A particle in a polyiamond of 29 triangles

·· ▼A ▲B ▼C ·· ·· ·· ··
▼D ▲E ▼F ▲G ▼H ▲I ·· ··
▲J ▼K ▲L ▼M ▲N ▼O ▲P ▼Q
▼R ▲S ▼T ▲U ▼V ▲W ▼X ··
·· ▼Y ▲Z ▼a ▲b ▼c ·· ··

These equilateral triangles of side 1 are joined along their common edges. Bound the lowest eigenvalue λ₁ of the continuum −∇² with hard walls. How fast do the bounds converge?

Bounds are rounded outwards (lower ones down, upper ones up), and the tabulated levels μ are rounded down. Gaps and errors come from the printed numbers.

The area is 29√3/4, so Faber–Krahn gives λ₁ ≥ 1.446. Along the three lattice directions, chord lengths ℓ are at most (5, 4, 4) in M, N and V; (4, 4, 4) in K, L, T and U; (5, 4, 3) in F, G and W. Each chord costs at least π²/ℓ², |∇ψ|² is 2/3 of the three squared derivatives' sum, and no triangle, listed or not, has a smaller Σ1/ℓ² than the first, so λ₁ ≥ (2π²/3)(1/25 + 1/16 + 1/16) ≥ 1.085.

Crouzeix–Raviart functions are linear on each triangle and match only at edge midpoints. Their lowest level μ obeys μu = 16u − 4s, where s sums u over the other edges of an edge's two triangles. By Collatz–Wielandt, the largest s/u for any positive u on the 35 inner edges bounds μ from below:

edge | u | s | s/u ≤
AB | 15 | 15 + 37 = 52 | 3.467
BC | 15 | 15 + 37 = 52 | 3.467
BF | 37 | 15 + 15 + 48 + 56 = 134 | 3.622
DE | 28 | 48 + 52 = 100 | 3.572
EF | 48 | 37 + 28 + 52 + 56 = 173 | 3.605
EK | 52 | 28 + 48 + 40 + 72 = 188 | 3.616
FG | 56 | 37 + 48 + 43 + 75 = 203 | 3.625
GH | 43 | 56 + 75 + 23 = 154 | 3.582
GM | 75 | 56 + 43 + 87 + 86 = 272 | 3.627
HI | 23 | 43 + 37 = 80 | 3.479
IO | 37 | 23 + 68 + 42 = 133 | 3.595
JK | 40 | 52 + 20 + 72 = 144 | 3.600
JR | 20 | 40 + 31 = 71 | 3.550
KL | 72 | 52 + 40 + 87 + 82 = 261 | 3.625
LM | 87 | 75 + 72 + 82 + 86 = 315 | 3.621
LT | 82 | 72 + 87 + 61 + 77 = 297 | 3.622
MN | 86 | 75 + 87 + 68 + 81 = 311 | 3.617
NO | 68 | 37 + 86 + 81 + 42 = 246 | 3.618
NV | 81 | 86 + 68 + 77 + 62 = 293 | 3.618
OP | 42 | 37 + 68 + 19 + 26 = 150 | 3.572
PQ | 19 | 42 + 26 = 68 | 3.579
PX | 26 | 42 + 19 + 33 = 94 | 3.616
RS | 31 | 20 + 61 + 31 = 112 | 3.613
ST | 61 | 82 + 31 + 31 + 77 = 221 | 3.623
SY | 31 | 31 + 61 + 17 = 109 | 3.517
TU | 77 | 82 + 61 + 77 + 59 = 279 | 3.624
UV | 77 | 81 + 77 + 59 + 62 = 279 | 3.624
Ua | 59 | 77 + 77 + 29 + 29 = 212 | 3.594
VW | 62 | 81 + 77 + 33 + 31 = 222 | 3.581
WX | 33 | 26 + 62 + 31 = 119 | 3.607
Wc | 31 | 62 + 33 + 17 = 112 | 3.613
YZ | 17 | 31 + 29 = 60 | 3.530
Za | 29 | 59 + 17 + 29 = 105 | 3.621
ab | 29 | 59 + 29 + 17 = 105 | 3.621
bc | 17 | 31 + 29 = 60 | 3.530

So μ ≥ 16 − 4×272/75 = 112/75, from GM. Liu's bound 1/λ₁ ≤ 1/μ + (0.1893h)² allows for what such functions miss on triangles of side h. With h = 1 it gives λ₁ ≥ 1.417. From above, take a continuous piecewise linear ψ with these values on the lattice with h = 1/2, where dots lie on the wall:

     ·   ·   ·   ·   ·
       ·   1   1   ·
 ·   ·   ·   3   ·   ·   ·
   ·   3   7   8   7   5   ·
     ·   8  13  14  12   7   ·   ·   ·
   ·   7  14  18  18  14   8   2   ·
 ·   5  12  18  20  18  12   6   ·
   ·   7  14  18  18  14   7   ·
     ·   7  12  14  12   7   ·
       ·   5   7   7   5   ·
         ·   ·   ·   ·   ·

With Σψ² = 5251 and Σψψ′ = 14089 over neighbouring pairs, λ₁ ≤ 32(15753 − 14089)/(15753 + 14089) ≤ 1.785. On finer meshes, the same two methods give:

h | edges | μ | lower | upper | gap/upper | time
1/2 | 157 | 1.64588 | 1.6219 | 1.7777 | 8.8% | 9 ms
1/4 | 662 | 1.67855 | 1.67226 | 1.72380 | 3.0% | 20 ms
1/8 | 2716 | 1.69041 | 1.68881 | 1.70668 | 1.0% | 40 ms
1/16 | 11000 | 1.694832 | 1.694430 | 1.700940 | 0.38% | 0.5 s (also bounding λ₂ to λ₅)

Given λ₂ ≥ 4.1 from the last mesh, Lehmann–Goerisch with 2173 quartic functions narrows this to 1.697652 ≤ λ₁ ≤ 1.697674.

Against λ₁ ≈ 1.697663, halving h divides the lower bound's error by 2.98, 2.87 and 2.74 in turn, and the upper bound's by 3.06, 2.90 and 2.75. The widest corners are 300°, where ψ grows as r^(3/5), so the factor should tend to 2^(6/5) = 2.30 rather than 4.